Choosing N-representability conditions beyond P, Q and G: 5 electrons in 6 orbitals of the radical [C]#CCO with its C1–C2 bond stretched to 2.55 Å

The radical C₃H₃O (SMILES [C]#CCO, with its heavy atoms numbered from the left), with its C1–C2 bond stretched from 1.19 to 2.55 Å. We keep 5 electrons in 6 atom-centred combinations of ROHF/6-31G* orbitals of the doublet, and freeze the other 24. They are 1 = sp(C2), 2 = p(C1), 3 = p(C2), 4 = p′(C1), 5 = p′(C2), 6 = p′′(C1).

H = Σ h_pq E_pq + ½ Σ (pq|rs)(E_pq E_rs − δ_qr E_ps), where E_pq = a_p†a_q + b_p†b_q, and a and b annihilate up and down electrons. Our bounds are for this finite model, defined by these rounded integrals, with h_pq = h_qp, (pq|rs) = (qp|rs) = (rs|pq) and all others zero. Repulsion integrals under 2 were replaced by their mean field. All energies are in millihartree.
h11 = −2146, h22 = −1541, h33 = −1796, h44 = −1534, h55 = −1797, h66 = −1591, h12 = 26, h13 = 80, h14 = 1, h15 = 2, h16 = −64, h23 = 4, h25 = −1, h26 = 29, h36 = 15, h45 = −13, h56 = 3
(11|11) = 653, (11|22) = 238, (11|33) = 522, (11|44) = 232, (11|55) = 559, (11|66) = 257, (22|22) = 564, (22|33) = 211, (22|44) = 525, (22|55) = 204, (22|66) = 526, (33|33) = 557, (33|44) = 200, (33|55) = 518, (33|66) = 216, (44|44) = 607, (44|55) = 197, (44|66) = 546, (55|55) = 607, (55|66) = 214, (66|66) = 611
(13|13) = 81, (15|15) = 93, (16|16) = 3, (23|23) = 3, (24|24) = 30, (26|26) = 30, (35|35) = 31, (46|46) = 32
(11|13) = 6, (11|23) = −12, (11|26) = −10, (22|12) = 3, (22|13) = −14, (22|15) = −2, (22|16) = −14, (22|23) = −16, (22|26) = −3, (22|45) = −3, (33|13) = −28, (33|23) = −11, (33|26) = −9, (33|36) = −2, (33|45) = −2, (44|12) = 3, (44|13) = −11, (44|15) = −2, (44|16) = −16, (44|23) = −15, (44|26) = −2, (44|45) = −4, (55|13) = −9, (55|23) = −12, (55|26) = −8, (55|45) = −4, (66|12) = 2, (66|13) = −11, (66|15) = −2, (66|16) = −17, (66|23) = −15, (66|26) = −2, (66|45) = −3
(12|13) = −3, (13|23) = −2, (13|26) = 4, (13|36) = 3, (15|25) = −2, (15|35) = −12, (15|46) = 3, (15|56) = 2, (16|23) = 2

How cheaply can we bound the energy E of the lowest doublet to within 1.5? The variational 2-RDM (two-electron reduced density matrix) lower bound, or bootstrap, is a semidefinite program. Its unknowns are the one- and two-body moments (expectation values), and it minimizes ⟨H⟩ under conditions that the true state meets. The moments that it finds, the minimizer, need not be those of any state. They can be taken real, and averaged over spin rotations. For an open shell, averaging over rotations makes the program smaller but the bound weaker. We start with the sum rules ⟨N⟩ = 5, ⟨E_pq N⟩ = 5⟨E_pq⟩ and ⟨S²⟩ = ¾, and with ⟨O†O⟩ ≥ 0 for every O that removes two electrons (the P condition), adds two (Q) or moves one (G). At each step we try further conditions, going on to larger ones, up to a limit, if none gains much. We shortlist them by their results, and from that list keep the cheapest that meets the target, or else the cheapest that gains at least half as much as the best.

For orbital 1, say, α1 = a1†a1, β1 = b1†b1, α1′ = 1 − α1, n1 = E11, m1 = 2 − n1, q1 = n1 − 1, S1 is its spin, and s1 and d1 project on single and double occupation. A configuration lists the number of electrons in each orbital. The upper bound comes from a trial state, here the lowest doublet eigenvector, at −5780.91. Its main configurations, with their weights rounded down, are 211100 73.5%, 111101 7.3%, 201101 6.0%, 102101 3.1%, 202100 2.7%, 011120 1.6%. Numbers are computed in floating point unless they are called proved. Proved bounds are rounded outwards. Unproved energies and gains can be off by 1 in their last digit, as we round them so that they add up. Working uses the printed numbers, an expectation value given without working uses the unrounded moments, and a 0 may be a small number rounded.

Step 1. P, Q and G give −5801.77, which leaves a gap of 20.86. We show a few of the moments, rounded, in units of 10⁻³. We mostly pick ones that differ a lot from the trial state's, or that a test below depends on.
moment | meaning | trial state | minimizer
n5 | electrons in p′(C2) | 61 | 266
m1n5 | holes in sp(C2) times electrons in p′(C2) | 91 | 255
m1n6 | holes in sp(C2) times electrons in p′′(C1) | 130 | 300
q2q3 | excess electrons in p(C1) times excess electrons in p(C2) | −76 | −137
S1·S6 | spin correlation of sp(C2) and p′′(C1) | −81 | −156
S3·S4 | spin correlation of p(C2) and p′(C1) | −371 | −242
E61 | an electron from sp(C2) to p′′(C1) | 406 | 495
Against the trial state, the minimizer changes the terms of H that move no electrons by +13.1. Among the others, it saves most on moving an electron from sp(C2) to p′′(C1) (−13.8), then an electron from p(C1) to p(C2) (−6.0), then a pair from sp(C2) to p′(C2) (−4.3).

Erdahl's T1 condition is ⟨O†O + OO†⟩ ≥ 0 for any sum O of products of three annihilators. The three-body terms cancel. T2 is like T1, but for products of a creator followed by two annihilators. The negative eigenvalues of the whole T1 matrix, over spin orbitals, add up to −613 in those units, with most weight on products of the orbitals 135 (15%), 156 (14%), 125 (7%) and 155 (5%). Those of T2 add up to −2841, led by 1†16 (4%), 5†16 (4%), 1†13 (4%) and 1†12 (3%).

To find the numbered tests, we scan thousands of simple inequalities at the minimizer, and pick a few that it breaks, favouring short ones with a large estimated gain. For contrast, we sometimes add one that it meets.

(1) This tests the amplitude for moving two electrons from sp(C2) and p′′(C1) to p′(C2) with the T1 operators u = a1b1a6, v = a1a5b5 and w = a1b1a2, writing (u,v) for ⟨u†v + vu†⟩.
(u,u) = ⟨α1β1α6 + α1′β1′α6′⟩ = ⟨α6 + α1′β1′ − α1′α6 − β1′α6⟩ = 157 + 41 − 127 − 23 = 48
(v,v) = ⟨α1α5β5 + α1′α5′β5′⟩ = ⟨α1′ − α1′α5 − α1′β5 + α5β5⟩ = 150 − 54 − 73 + 32 = 55
(w,w) = ⟨α1β1α2 + α1′β1′α2′⟩ = ⟨α2 + α1′β1′ − α1′α2 − β1′α2⟩ = 411 + 41 − 70 − 42 = 340
(u,v) = ⟨−a5†b5†b1a6⟩ = 48
(u,w) = ⟨a6†a2 − a6†a2α1′ − a6†a2β1′⟩ = 85 − (−6) − (−3) = 94
(v,w) = ⟨−a5†b5†b1a2⟩ = −16
For O = 4u − 3v − w, (O,O) = 16(48) + 9(55) + 340 − 24(48) − 8(94) + 6(−16) = −397, which is impossible. The trial state gives 208.

(2) X = −q2 − q3, or 2 less the electrons in p(C1) and p(C2), takes integer values, so X² ≥ X.
⟨X⟩ = ⟨−q2 − q3⟩ = −(−178) − 23 = 155
⟨X²⟩ = ⟨2 − s2 − s3 + 2 q2q3⟩ = 2000 − 795 − 846 + 2(−137) = 85
⟨½X(X − 1)⟩ = ½(85) − ½(155) = −35, which is impossible. The trial state gives 15.5. Mixing in 35/50.5 ≈ 69% of the trial state would repair it, so alone it can close at most that much of the gap.

(3) W = S1·S6 − S1·S3 vanishes unless sp(C2) has an unpaired electron. If only orbital 6 has one too, W ≥ −¾, and if only 3 has, W ≥ −¼. If both have, W is 0 in the quartet and ±½√3 in the doublets. So, rounding down, W ≥ −⅞ s1.
⟨⅞ s1 + S1·S6 − S1·S3⟩ = ⅞(217) + (−156) − 49 ≈ −15.1, which is impossible. The trial state gives 22.1. So alone it can close at most 15.1/37.2 ≈ 41% of the gap.

Braces limit O to some orbitals. Three sets in braces give the orbitals for each of O's three factors. Doublet or quartet limits O to that spin. We can ask that a few orbitals have a positive reduced density matrix, with only the electron numbers and spins that the other orbitals can complete. Its higher moments are new unknowns, shared with any other condition on those orbitals.
A condition's cost is its number of Lagrange multipliers: one for an equation or inequality, and r(r + 1)/2 for each spin block with r rows, which makes 2034 for P, Q and G. Its least eigenvalue is that of its matrix at the current minimizer, in the moments' units, with a row for each distinct product of operators. Its gain is the rise in the bound when we add it and solve again. A density matrix has a row for each allowed state. Higher moments are chosen to make the least eigenvalue as large as possible, even where kept conditions share them.
To search for good orbitals for a type of condition, we estimate the gains of many choices, solve with up to three of the most promising, and list the best. Other candidates may just take the orbitals of a numbered test. In all we solve with 22 conditions, and list 12.
condition | cost | least eigenvalue | gain
(3) alone | 1 | – | 0.17
(2) alone | 1 | – | 0.28
(1) with any coefficients | 6 | −16 | 0.47
(2) for every choice of orbitals | 15 | – | 0.35
density matrix of {1,3} | 15 | −2.9 | 0.10
T2 on {1,2} | 39 | 80 | 0.00
T1 on {1}{1,5}{2,5,6} | 39 | −16 | 0.65
T1 on {5}{3,5}{1,2,3,6} | 72 | −21 | 1.18
quartet T2 on {1,3,6}†{1,3,6}{2,3,6} | 171 | −20 | 2.37
T1 on {1,3,5,6} | 220 | −23 | 2.00
quartet T2 on {1,3,5}†{1,3,5,6}{2,3,5,6} | 465 | −25 | 2.89
T1 on {1,3,5}{1,5,6}{2,3,5,6} | 650 | −29 | 4.19
We keep quartet T2 on {1,3,6}†{1,3,6}{2,3,6}, and the gap falls to 18.49.

Step 2.
moment | meaning | trial state | minimizer
n5 | electrons in p′(C2) | 61 | 257
m1n5 | holes in sp(C2) times electrons in p′(C2) | 91 | 245
q4n5 | excess electrons in p′(C1) times electrons in p′(C2) | −21 | −184
S3·S4 | spin correlation of p(C2) and p′(C1) | −371 | −250
E61 | an electron from sp(C2) to p′′(C1) | 406 | 484

The negative eigenvalues of T1 add up to −519, led by 135 (16%), 156 (12%), 125 (7%) and 116 (6%). Those of T2 add up to −2244, led by 5†16 (4%), 2†15 (3%), 1†16 (3%) and 6†35 (3%).

(4) This tests the amplitude for moving an electron from sp(C2) to p′′(C1) with the T1 operators u = a1a5b5, v = a1a6b6 and w = a5b5a6.
(u,u) = ⟨α1α5β5 + α1′α5′β5′⟩ = ⟨α1′ − α1′α5 − α1′β5 + α5β5⟩ = 147 − 51 − 71 + 29 = 54
(v,v) = ⟨α1α6β6 + α1′α6′β6′⟩ = ⟨α1′ − α1′α6 − α1′β6 + α6β6⟩ = 147 − 117 − 24 + 4 = 10
(w,w) = ⟨α5β5α6 + α5′β5′α6′⟩ = ⟨1 − α5 − β5 − α6 + α5β5 + α5α6 + β5α6⟩ = 1000 − 129 − 129 − 152 + 29 + 25 + 57 = 701
(u,v) = ⟨a6†b6†b5a5⟩ = 0
(u,w) = ⟨−a6†a1 + a6†a1α5 + a6†a1β5⟩ = −242 + 10 + 33 = −199
(v,w) = ⟨−a5†b5†b6a1⟩ = 45
For O = 3u − 2v + w, (O,O) = 9(54) + 4(10) + 701 − 12(0) + 6(−199) − 4(45) = −147, which is impossible. The trial state gives 299.

(5) X = q4 + n5, the electrons in p′(C1) and p′(C2) less 1, takes integer values, so X² ≥ X.
⟨X⟩ = ⟨q4 + n5⟩ = −122 + 257 = 135
⟨X²⟩ = ⟨1 + n5 − s4 + 2 d5 + 2 q4n5⟩ = 1000 + 257 − 875 + 2(29) + 2(−184) = 72
⟨½X(X − 1)⟩ = ½(72) − ½(135) = −31.5, which is impossible. The trial state gives 20.1. So alone it can close at most 31.5/51.6 ≈ 61% of the gap.

T2′ extends T2 by letting each of its two squares add its own single annihilators, on any of the same orbitals, to O.
We solve with 18 conditions, and list 9.
condition | cost | least eigenvalue | gain
(5) alone | 1 | – | 0.12
(4) with any coefficients | 6 | −11 | 0.24
density matrix of {4,5} | 15 | −3.9 | 0.12
T2 on {1,2} | 39 | 81 | 0.00
density matrix of {1,5,6} | 104 | −1.3 | 0.62
density matrix of {1,3,6} | 104 | −1.5 | 1.15
quartet T2 on {1,2,4,5,6}†{1,5,6}{2,5,6} | 465 | −9.9 | 0.25
T2′ on {1,3,6} | 606 | −15 | 0.65
T1 on {1,3,5}{1,5,6}{2,3,5,6} | 650 | −25 | 3.24
We keep T1 on {1,3,5}{1,5,6}{2,3,5,6}, and the gap falls to 15.25.

Step 3.
moment | meaning | trial state | minimizer
n5 | electrons in p′(C2) | 61 | 240
m1n5 | holes in sp(C2) times electrons in p′(C2) | 91 | 203
q4n5 | excess electrons in p′(C1) times electrons in p′(C2) | −21 | −176
S3·S4 | spin correlation of p(C2) and p′(C1) | −371 | −245
E61 | an electron from sp(C2) to p′′(C1) | 406 | 478

The negative eigenvalues of T1 add up to −374, led by 135 (20%), 156 (7%), 125 (7%) and 233 (6%). Those of T2 add up to −1864, led by 2†35 (4%), 2†15 (3%), 5†26 (2%) and 2†23 (2%).

(6) X = α4 + β4 + α5 + β5 + α6 − α1′ − 1 takes integer values, so X(X − 1) ≥ 0.
⟨½X(X − 1)⟩ = ⟨1 + 2 α1′ − α4 − β4 − α5 − β5 − α6 − α1′α4 − α1′β4 − α1′α5 − α1′β5 − α1′α6 + α4β4 + α4α5 + β4α5 + α4β5 + β4β5 + α4α6 + β4α6 + α5β5 + α5α6 + β5α6⟩ = −21, which is impossible. The trial state gives 10.8. So alone it can close at most 21/31.8 ≈ 66% of the gap.

We solve with 18 conditions, and list 10.
condition | cost | least eigenvalue | gain
(6) alone | 1 | – | 0.17
density matrix of {1,3,6} | 104 | −0.62 | 0.59
density matrix of {2,3,4} | 104 | −2.3 | 0.81
T2′ on {4,5}†{2,3}{2,3} | 139 | −24 | 0.22
T1 on {1,2,3,6} | 220 | −21 | 0.27
quartet T2 on {2,3,6}†{2,4,5,6}{3,4,5,6} | 465 | −13 | 0.10
doublet T1 on {1,2,3}{1,2,4}{1,2,3,5} | 496 | −15 | 0.54
density matrix of {1,3,5,6} | 846 | −0.44 | 4.97
T1 on {1,3,4,5,6} | 875 | −13 | 0.71
T2 on {2,4,5,6}†{2,3}{2,3,4,5} | 1386 | −27 | 0.57
We keep the density matrix of {1,3,5,6}, and the gap falls to 10.28.

Step 4. The unit is now 10⁻⁴.
moment | meaning | trial state | minimizer
n5 | electrons in p′(C2) | 614 | 1671
S3·S4 | spin correlation of p(C2) and p′(C1) | −3707 | −2777
E32 | an electron from p(C1) to p(C2) | 3982 | 4692
E23E54 | electrons from p(C2) to p(C1) and from p′(C1) to p′(C2) | 1116 | 3502
E42E43 | electrons from p(C1) to p′(C1) and from p(C2) to p′(C1) | −11 | −342
Against the trial state, the minimizer changes the terms of H that move no electrons by +9.1. Among the others, it saves most on moving an electron from p(C1) to p(C2) (−6.7), then an electron from sp(C2) to p′′(C1) (−5.4), then an electron from p′(C1) to p′(C2) (−4.0).

The negative eigenvalues of T1 add up to −3996, led by 135 (12%), 125 (12%), 344 (8%) and 445 (6%). Those of T2 add up to −16899, led by 4†15 (3%), 2†15 (3%), 2†23 (3%) and 3†15 (3%).

(7) An orbital that is empty or doubly occupied acts as a spin ½ (Anderson's pseudospin), which adding a pair flips. W = ¼[(n2 − 1)(n5 − 1) − (E25² + E52²)] is a product of the pseudospins of p(C1) and p′(C2). It is ¼ or −¾ if neither is singly occupied, and otherwise 0. So W ≤ ¼(1 − s2).
⟨¼(1 − s2) − W⟩ = ⟨¼ + ¼ q2 − ¼ s2 − ¼ q2n5 + ½ E52²⟩ = 2500 + ¼(−1307) − ¼(8284) − ¼(214) + ½(−26) ≈ 36, so it holds. The trial state gives 82.

(8) This tests the amplitude for moving two electrons from p(C2) and p′(C1) to p(C1) and p′(C2) with the T1 operators u = a2a3b3, v = a3a4b4, w = a2a4b5 and x = a2b4a5.
(u,u) = ⟨α2α3β3 + α2′α3′β3′⟩ = ⟨1 − α2 − α3 − β3 + α2α3 + α2β3 + α3β3⟩ = 118
(v,v) = ⟨α3α4β4 + α3′α4′β4′⟩ = ⟨1 − α3 − α4 − β4 + α3α4 + α3β4 + α4β4⟩ = 550
(w,w) = ⟨α2α4β5 + α2′α4′β5′⟩ = ⟨1 − α2 − α4 − β5 + α2α4 + α2β5 + α4β5⟩ = 3508
(x,x) = ⟨α2β4α5 + α2′β4′α5′⟩ = ⟨1 − α2 − β4 − α5 + α2β4 + α2α5 + β4α5⟩ = 2150
(u,v) = ⟨−a4†b4†b3a2⟩ = 171
(u,w) = ⟨a4†b5†b3a3⟩ = −100
(u,x) = ⟨−a5†b4†b3a3⟩ = 100
(v,w) = ⟨a2†b5†b4a3⟩ = 1016
(v,x) = ⟨−a2†a5†a4a3⟩ = −735
(w,x) = ⟨−a4†b5†b4a5⟩ = −125
For O = 3u − 3v + w − x, (O,O) = 9(118) + 9(550) + 3508 + 2150 − 18(171) + 6(−100) − 6(100) − 6(1016) + 6(−735) − 2(−125) = −2864, which is impossible. The trial state gives 3982.

We solve with 23 conditions, and list 12.
condition | cost | least eigenvalue | gain
T1 on {2,4}{3,4}{3,5} | 88 | −194 | 0.07
density matrix of {2,3,4} | 104 | −20 | 0.58
T1 on {2,3,4,5} | 220 | −397 | 0.21
T2 on {2,3,4} | 423 | −125 | 0.03
T2′ on {3,4,5}†{2,4}{3,4} | 480 | −221 | 0.16
quartet T2 on {2,3,4}†{1,3,4,5,6}{2,3,4,5,6} | 1035 | −125 | 0.46
doublet T1 on {1,2,3}{1,3,4,5}{2,3,5,6} | 1485 | −235 | 2.12
T1 on {2,3,5}{1,2,3,6}{1,3,4,6} | 1621 | −237 | 2.17
density matrices of {1,2,3,6} and {2,3,4,5} | 1692 | −15 | 5.76
all of T1 | 2695 | −515 | 2.86
quartet T2 on {1,2,3,4,5}†{1,3,4,5,6}{2,3,4,5,6} | 2850 | −151 | 1.30
T2 on {2,3,4}†{1,2,3,5}{1,2,3,4,5} | 3093 | −294 | 0.59
We keep the density matrices of {1,2,3,6} and {2,3,4,5}, and the gap falls to 4.52.

Step 5.
moment | meaning | trial state | minimizer
q4 | excess electrons in p′(C1) | −212 | −643
s4 | p′(C1) singly occupied | 9786 | 9338
S1·S4 | spin correlation of sp(C2) and p′(C1) | −238 | −483
E54 | an electron from p′(C1) to p′(C2) | 1049 | 1701
E61 | an electron from sp(C2) to p′′(C1) | 4062 | 4220

The negative eigenvalues of T1 add up to −1736, led by 135 (15%), 125 (13%), 145 (7%) and 156 (6%). Those of T2 add up to −8180, led by 4†15 (7%), 3†15 (4%), 2†15 (4%) and 5†45 (3%).

We solve with 13 conditions, and list 9.
condition | cost | least eigenvalue | gain
density matrices of {1,2,4}, {1,2,5}, {1,3,4} and {1,4,5} | 416 | −1.2 | 0.07
density matrix of {2,3,4,6} | 846 | −2.3 | 1.25
T1 on {4,5}{1,3,4,6}{1,2,3,4,6} | 1082 | −121 | 0.75
all of T1 | 2695 | −160 | 0.95
quartet T2 on {1,2,4,5,6}†{1,2,4,5,6}{2,3,4,5,6} | 2850 | −67 | 0.17
T2′ on {2,3,4,5}†{4,5}{1,2,3,5} | 2891 | −72 | 0.14
quartet T2 | 4095 | −115 | 0.52
T2′ on {2,3,4,5,6}†{1,2,4,5}{1,2,3,4,5} | 10053 | −178 | 0.61
T2′ on {1,2,3,4,5}†{1,2,3,4,5}{1,2,3,4,5,6} | 20428 | −272 | 2.25
We keep the density matrix of {2,3,4,6}, and the gap falls to 3.27.

Step 6.
moment | meaning | trial state | minimizer
q4 | excess electrons in p′(C1) | −212 | −512
s4 | p′(C1) singly occupied | 9786 | 9478
S2·S5 | spin correlation of p(C1) and p′(C2) | −1 | −102
E54 | an electron from p′(C1) to p′(C2) | 1049 | 1535
E61 | an electron from sp(C2) to p′′(C1) | 4062 | 4180

The negative eigenvalues of T1 add up to −1116, led by 135 (17%), 145 (11%), 125 (10%) and 156 (9%). Those of T2 add up to −5520, led by 4†15 (8%), 2†15 (4%), 3†15 (4%) and 5†45 (4%).

We solve with 6 conditions, and list 4.
condition | cost | least eigenvalue | gain
T2 on {1,3,4,5} | 2380 | −5.5 | 0.00
all of T1 | 2695 | −112 | 0.61
T2′ on {1,2,3,4,5}†{1,5,6}{2,3,4,5,6} | 11983 | −119 | 1.05
T2′ on {1,2,3,4,5}†{1,2,3,4,5}{1,2,3,4,5,6} | 20428 | −209 | 1.52
We keep T2′ on {1,2,3,4,5}†{1,5,6}{2,3,4,5,6}, and the gap falls to 2.22.

Step 7.
moment | meaning | trial state | minimizer
n5 | electrons in p′(C2) | 614 | 926
s4 | p′(C1) singly occupied | 9786 | 9555
S2·S5 | spin correlation of p(C1) and p′(C2) | −1 | −108
E54 | an electron from p′(C1) to p′(C2) | 1049 | 1430
E61 | an electron from sp(C2) to p′′(C1) | 4062 | 4160
Against the trial state, the minimizer changes the terms of H that move no electrons by +3.03. Among the others, it saves most on moving an electron from p′(C1) to p′(C2) (−1.52), then an electron from sp(C2) to p′′(C1) (−1.48), then an electron from sp(C2) to p(C1) (−1.04).

The negative eigenvalues of T1 add up to −147, led by 135 (46%), 116 (9%), 156 (9%) and 125 (5%). Those of T2 add up to −475, led by 5†44 (8%), 4†15 (7%), 5†35 (5%) and 4†45 (5%).

condition | cost | least eigenvalue | gain
all of T1 | 2695 | −31 | 0.25
quartet T2 | 4095 | −8.2 | 0.00
T2′ on {1,3,4,5,6}†{4,5,6}{1,3,4,5} | 7140 | −2.5 | 0.00
T2 on {1,2,3,5,6} | 9150 | −12 | 0.03
T2′ on {1,2,3,4,5}†{1,2,3,4,5}{1,2,3,4,5,6} | 20428 | −58 | 0.50
We keep all of T1, and the gap falls to 1.97.

Step 8.
moment | meaning | trial state | minimizer
n5 | electrons in p′(C2) | 614 | 889
S2·S5 | spin correlation of p(C1) and p′(C2) | −1 | −80
S4·S5 | spin correlation of p′(C1) and p′(C2) | −1 | −110
E54 | an electron from p′(C1) to p′(C2) | 1049 | 1409
E61 | an electron from sp(C2) to p′′(C1) | 4062 | 4141

The negative eigenvalues of T2 add up to −275, led by 4†15 (14%), 5†44 (12%), 4†45 (5%) and 6†16 (5%).

We solve with 4 conditions, and list 3.
condition | cost | least eigenvalue | gain
density matrix of {1,2,3,5} | 846 | −0.01 | 0.21
quartet T2 | 4095 | −13 | 0.01
T2′ on {1,2,3,4,5}†{1,2,3,4,5}{1,2,3,4,5,6} | 20428 | −65 | 0.32
We keep the density matrix of {1,2,3,5}, and the gap falls to 1.76.

We stop here, as the program now has too many unknowns.

These eight additions cost 19729, and fall short of the target. Leaving out each addition in turn would lose 0.00, 0.00, 0.51, 1.31, 0.31, 0.62, 0.23 and 0.21. For comparison, P, Q and G would leave 13.40 with all of T1 at a cost of 2695, or 5.01 with all of T2′ at a cost of 30201.

For the member of the multiplet with Sz = S, which S₊ annihilates, instead of the average over rotations, P, Q and G alone would cost 5772 and leave an energy gap of 15.34.

For the conditions that we kept, the Lagrange multipliers write H as a constant plus terms with nonnegative expectation values (a sum-of-squares certificate, too long to print). Rounding them and the trial state, checking in exact arithmetic and rounding the result outwards proves −5782.67 ≤ E ≤ −5780.90.
Evaluating the certificate in the trial state shows where the remaining gap is, rounded so as to add up: 0.08 in P, 0.31 in G, 0.25 in the density matrix of {1,3,5,6}, 0.21 in the density matrices of {1,2,3,6} and {2,3,4,5}, 0.05 in the density matrix of {2,3,4,6}, 0.57 in T2′ on {1,2,3,4,5}†{1,5,6}{2,3,4,5,6}, 0.24 in all of T1 and 0.05 in the density matrix of {1,2,3,5}. The other conditions have under 0.01 each.